Is there a gap in a qutrit chain with the moves 02 ↔ 20 and 12 ↔ 21?

Each site of an infinite chain has the states |0⟩, |1⟩, |2⟩, and H = Σhᵢ, where hᵢ acts on 2 consecutive sites as P₁ + P₂ + 2P₃, with orthogonal projectors on
P₁: |02⟩ − 3|20⟩
P₂: |12⟩ − 2|21⟩
P₃: the span of |11⟩, |22⟩
Bound Δ, the infimum of the positive spectrum over all finite defects and domain walls between zero-energy states.

All bounds are rounded outwards (lower ones down, upper ones up). The percentage width comes from the printed bounds, as does the percentage after “at least”, which is rounded down.

The moves conserve the counts N(1) and N(2). Up to period 3, the repeating patterns on which no term acts are 0, 01 and 001.

Upper bounds. H maps a finite defect in such patterns only to other shapes and positions of it, and any positive level among these is at least Δ (z is the Bloch phase per step, tried at ±1). A search of hundreds of defects for low levels gave these examples:
- …000 2 000… only hops, in steps of 1. On it 10H = 10 − 3z − 3z⁻¹. At z = 1 this is 2/5.
- …0101 2 0101… and …1010 2 1010… form a closed class, which travels in steps of 2. On it 10H = [[11,−4−3z⁻¹], [−4−3z,9]]. At z = 1 the lowest level is (2 − √2)/2 ≤ 0.292894.

On 3 sites, h₁+h₂ splits the strings on which it acts into connected classes:
002 020 200: [[1,−3,0], [−3,10,−3], [0,−3,9]]/10, eigenvalues 0, 7/10, 13/10
011 (and 1 more with this spectrum): 2
012 021 201: [[2,−4,0], [−4,9,−3], [0,−3,9]]/10, characteristic polynomial x(25x² − 50x + 23), eigenvalues 0, (5 − √2)/5, (5 + √2)/5
022 202 220: [[21,−3,0], [−3,10,−3], [0,−3,29]]/10, characteristic polynomial 100x³ − 600x² + 1091x − 564, eigenvalues 0.882, 2.17, 2.95
102 120 210: [[1,−3,0], [−3,11,−4], [0,−4,8]]/10, characteristic polynomial x(50x² − 100x + 41), eigenvalues 0, (10 − 3√2)/10, (10 + 3√2)/10
111 (and 1 more with this spectrum): 4
112 121 211 (and 1 more with this spectrum): [[11,−2,0], [−2,5,−2], [0,−2,14]]/5, characteristic polynomial 25x³ − 150x² + 271x − 134, eigenvalues 0.805, 2.30, 2.90

A short certificate, checked exactly, is M = {h₁,h₂} + ΣᵢΣ_P aᵢ(P) g(P) Pᵢ ≥ 0, where h = Σg(P) P:
projector | g | a₁, a₂ | g − Σa
P₁ | 1 | 0.25, 0.49 | 0.26
P₂ | 1 | 0.37, 0.37 | 0.26
P₃ | 2 | 0.85, 0.89 | 0.26
The anticommutators have total weight 1 at distance 1, as in H², and farther terms commute and have products ≥ 0. So the translates of M add up to at most H² − 0.26H, and Δ ≥ 0.26. On each class of connected states on which a term acts, M is
002 020 200: [[49,−177,90], [−177,646,−345], [90,−345,225]]/1000, characteristic polynomial x(40000x² − 36800x + 1183), eigenvalues 0, 0.0334, 0.887
011: 89/50
012 021 201: [[74,−188,120], [−188,481,−315], [120,−315,225]]/1000, characteristic polynomial x(2000x² − 1560x + 23), eigenvalues 0, 0.0150, 0.765
022 202 220: [[2205,−705,90], [−705,454,−1017], [90,−1017,5741]]/1000, eigenvalues 0.0517, 2.41, 5.94
102 120 210: [[49,−207,120], [−207,875,−508], [120,−508,296]]/1000, eigenvalues 0, 0.000874, 1.22
110: 17/10
111 (and 1 more with this spectrum): 287/25
112 121 211: [[1287,−514,80], [−514,345,−634], [80,−634,2638]]/500, eigenvalues 0.00343, 2.88, 5.66
122 212 221: [[1327,−514,80], [−514,345,−634], [80,−634,2598]]/500, eigenvalues 0.00952, 2.94, 5.59

Lower bounds. Let εₘ be the least nonzero level of m consecutive terms with open ends. Terms more than 1 apart commute, so their products are ≥ 0, and ‖h‖ ≤ 2. Squaring the block and adding its translates, as Knabe did, then gives Δ ≥ (mεₘ − 2)/(m − 1). Gosset and Mozgunov's weights j(m + 1 − j) on the terms give (ε₇ − 1/6) at m = 7. More flexibly, a semidefinite program makes Σᵢⱼhᵢhⱼ/(m − |i − j|) − γΣhᵢ/m + Y⊗1 − 1⊗Y ≥ 0 on the block, where Y acts on the excited states of m − 1 terms, within each class of strings that they connect. Over all translates Y cancels and only distant products are missing, so H² ≥ γH and Δ ≥ γ.
m | largest matrix | εₘ ≥ | in the class of | Knabe | Gosset–Mozgunov | unknowns in Y | γ | seconds
2 | 3 | 0.5757 | 102 | none | none | 4 | 0.29203 | 0.03
3 | 6 | 0.4803 | 1002 | none | none | 31 | 0.292893 | 0.06
4 | 10 | 0.4113 | 10102 | none | 0.0134 | – | not run | 0.03
5 | 20 | 0.3794 | 101002 | none | 0.102 | – | not run | 0.06
6 | 35 | 0.3561 | 1010102 | 0.0273 | 0.147 | – | not run | 0.1
7 | 70 | 0.3425 | 10101002 | 0.0662 | 0.175 | – | not run | 0.4

What mattered at m = 3. Each version of that inequality is limited by a worst block state (uncertified), whose products at distance 0, 1, … add up to about the best γ, in units of its energy. With Y = 0 it has 33, 50, 17% of its energy on successive terms, whereas Y forces equal shares.
version | % of its energy in the leading parts of h | products by distance | γ
Y = 0 | P₁: 67, P₂: 33 | 1.000, −0.779, ≈0 | 0.220
no products beyond distance 1 | P₁: 50, P₂: 50 | 1.000, −0.707 | 0.292893
full | P₁: 50, P₂: 50 | 1.000, −0.707, ≈0 | 0.292893

So 0.292893 ≤ Δ ≤ 0.292894, a width of under 0.001% of the upper bound. The level ε₇ exceeds Δ by at least 16%.